Sums of squares for the compass ladder in a field

Each cell n ∈ ℤ has two spins ½, with Pauli matrices (Xₙ, Yₙ, Zₙ) and (X′ₙ, Y′ₙ, Z′ₙ), and

H = Σₙ [−XₙXₙ₊₁ − X′ₙX′ₙ₊₁ − 2 ZₙZ′ₙ − 1.5 (Zₙ + Z′ₙ)].

Bound the ground-state energy per cell, e, by writing H as a constant plus squares.

Bounds are rounded outwards (lower ones down, upper ones up), but values after ≈ are rounded to the nearest. Gaps come from the printed numbers, unless stated otherwise.

Term by term, e ≥ −7. Anticommuting terms do better: (−X′₁X′₂ − 1.5Z′₁)² = 3.25 and (−X₁X₂ − 2Z₁Z′₁)² = 5, which leaves −1.5Z₁, so e ≥ −1.5 − √3.25 − √5 ≥ −5.539.

A square A†A has a nonnegative mean, and a Pauli string's lies in [−1, 1]. Write ≃ for equality once summed over translates.
A = 3 − 2Z₁ − Z₁Z′₁ − X₁X₂ has A†A = 15 − 12Z₁ + 4Z′₁ − 6Z₁Z′₁ − 6X₁X₂.
B = 3 − 2Z′₁ − Z₁Z′₁ − X′₁X′₂ has B†B = 15 + 4Z₁ − 12Z′₁ − 6Z₁Z′₁ − 6X′₁X′₂.
The summand of H is then ≃ (1/6) A†A + (1/6) B†B − 5 − (1/6) Z₁ − (1/6) Z′₁, so e ≥ −5 − 1/6 − 1/6 = −16/3 ≈ −5.3333.

A better choice:
C = 4 − 2Z₂Z′₂ − 8X′₁X′₂ − 7iY′₁X′₂ has C†C = 133 − 112Z′₁ − 16Z₂Z′₂ − 64X′₁X′₂ − 28Y′₁Z₂Y′₂ ≃ 133 − 112Z′₁ − 16Z₁Z′₁ − 64X′₁X′₂ − 28Y′₁Z₂Y′₂.
D = 12 − 6Z₁ − 6Z₂ − 7X₁X₂ − 5Y₁Y₂ has D†D = 290 − 144Z₁ − 144Z₂ − 168X₁X₂ − 120Y₁Y₂ + 2Z₁Z₂ ≃ 290 − 288Z₁ − 168X₁X₂ − 120Y₁Y₂ + 2Z₁Z₂.
E = 8 − 2Z₂ − 6Z₂Z′₂ + Y₁Y₂ + 2iY′₁X′₂ − 2X₂X₃ has E†E = 113 − 32Z₂ + 24Z′₂ − 96Z₂Z′₂ + 16Y₁Y₂ − 32X₂X₃ + 24Y′₁Z₂Y′₂ ≃ 113 − 32Z₁ + 24Z′₁ − 96Z₁Z′₁ − 32X₁X₂ + 16Y₁Y₂ + 24Y′₁Z₂Y′₂.
The summand of H is then ≃ 0.0156 C†C + 0.00248 D†D + 0.0182 E†E − 4.8506 − 0.20336 Z₁ − 0.1896 Z′₁ − 0.0032 Z₁Z′₁ − 0.00096 X₁X₂ + 0.0064 Y₁Y₂ − 0.00496 Z₁Z₂ − 0.0016 X′₁X′₂, so e ≥ −5.26068, after subtracting the sizes of the leftover strings.

Matrix-product states of bond dimension χ give e ≤ −5.071 (χ = 2), −5.1451 (χ = 4) and −5.1452 (χ = 8 to 32). From its unrounded means, the best has ⟨C†C⟩ = 2.5, ⟨D†D⟩ = 2.4 and ⟨E†E⟩ = 2.98. With their weights these contribute 0.039 + 0.006 + 0.054 = 0.099 to its excess of about 0.115 over −5.26068, and the leftover strings the rest. The best product state found has −5.0000, which puts the correlation energy at about 0.1452. Gaps to −5.1452 below are fractions of that.

A semidefinite program finds the best squares built from all strings, of limited length, in a window of sites (ordered 1, 1′, 2, …), with leftover terms of H bounded by their size:

most factors | most sites spanned | window | strings | e ≥ | gap | time
1 | 1 | 4 | 13 | −5.606 | 317% | 0.01 s
1 | 1 | 12 | 37 | −5.378 | 160% | 0.02 s
2 | 2 | 4 | 40 | −5.287 | 98% | 0.02 s
2 | 2 | 10 | 112 | −5.1488 | 2.5% | 0.07 s
2 | 3 | 6 | 100 | −5.167 | 15% | 0.05 s
3 | 3 | 4 | 112 | −5.287 | 98% | 0.03 s
3 | 3 | 6 | 208 | −5.167 | 15% | 0.2 s
2 | 3 | 10 | 184 | −5.1463 | 0.76% | 0.4 s
3 | 3 | 8 | 304 | −5.1491 | 2.7% | 2 s
3 | 4 | 6 | 397 | −5.167 | 15% | 0.6 s
4 | 4 | 6 | 640 | −5.167 | 15% | 2 s

So −5.1463 ≤ e ≤ −5.1452. The lower bound comes from the row (2, 3, 10), by a separate certificate that is not printed. The row (2, 3, 10) falls from −5.1463 to −5.1465 when the squares may not use X′ₙ anywhere, −5.1465 without Xₙ, −5.1465 without Y′ₙ, −5.1465 without Yₙ, −5.1465 without YₙZ′ₙ and −5.1464 without the identity. Dropping Zₙ or Z′ₙ alone widens its unrounded gap by under 3%. Other strings, which it uses no more than these, were not tested.

uncertified mean | best row's optimum | trial state
XₙXₙ₊₁ | 0.150 | 0.148
X′ₙX′ₙ₊₁ | 0.150 | 0.148
ZₙZ′ₙ | 0.957 | 0.958
Zₙ | 0.977 | 0.978
Z′ₙ | 0.977 | 0.978
YₙYₙ₊₁ | −0.142 | −0.141
ZₙZₙ₊₁ | 0.977 | 0.978
Y′ₙZₙ₊₁Y′ₙ₊₁ | −0.136 | −0.136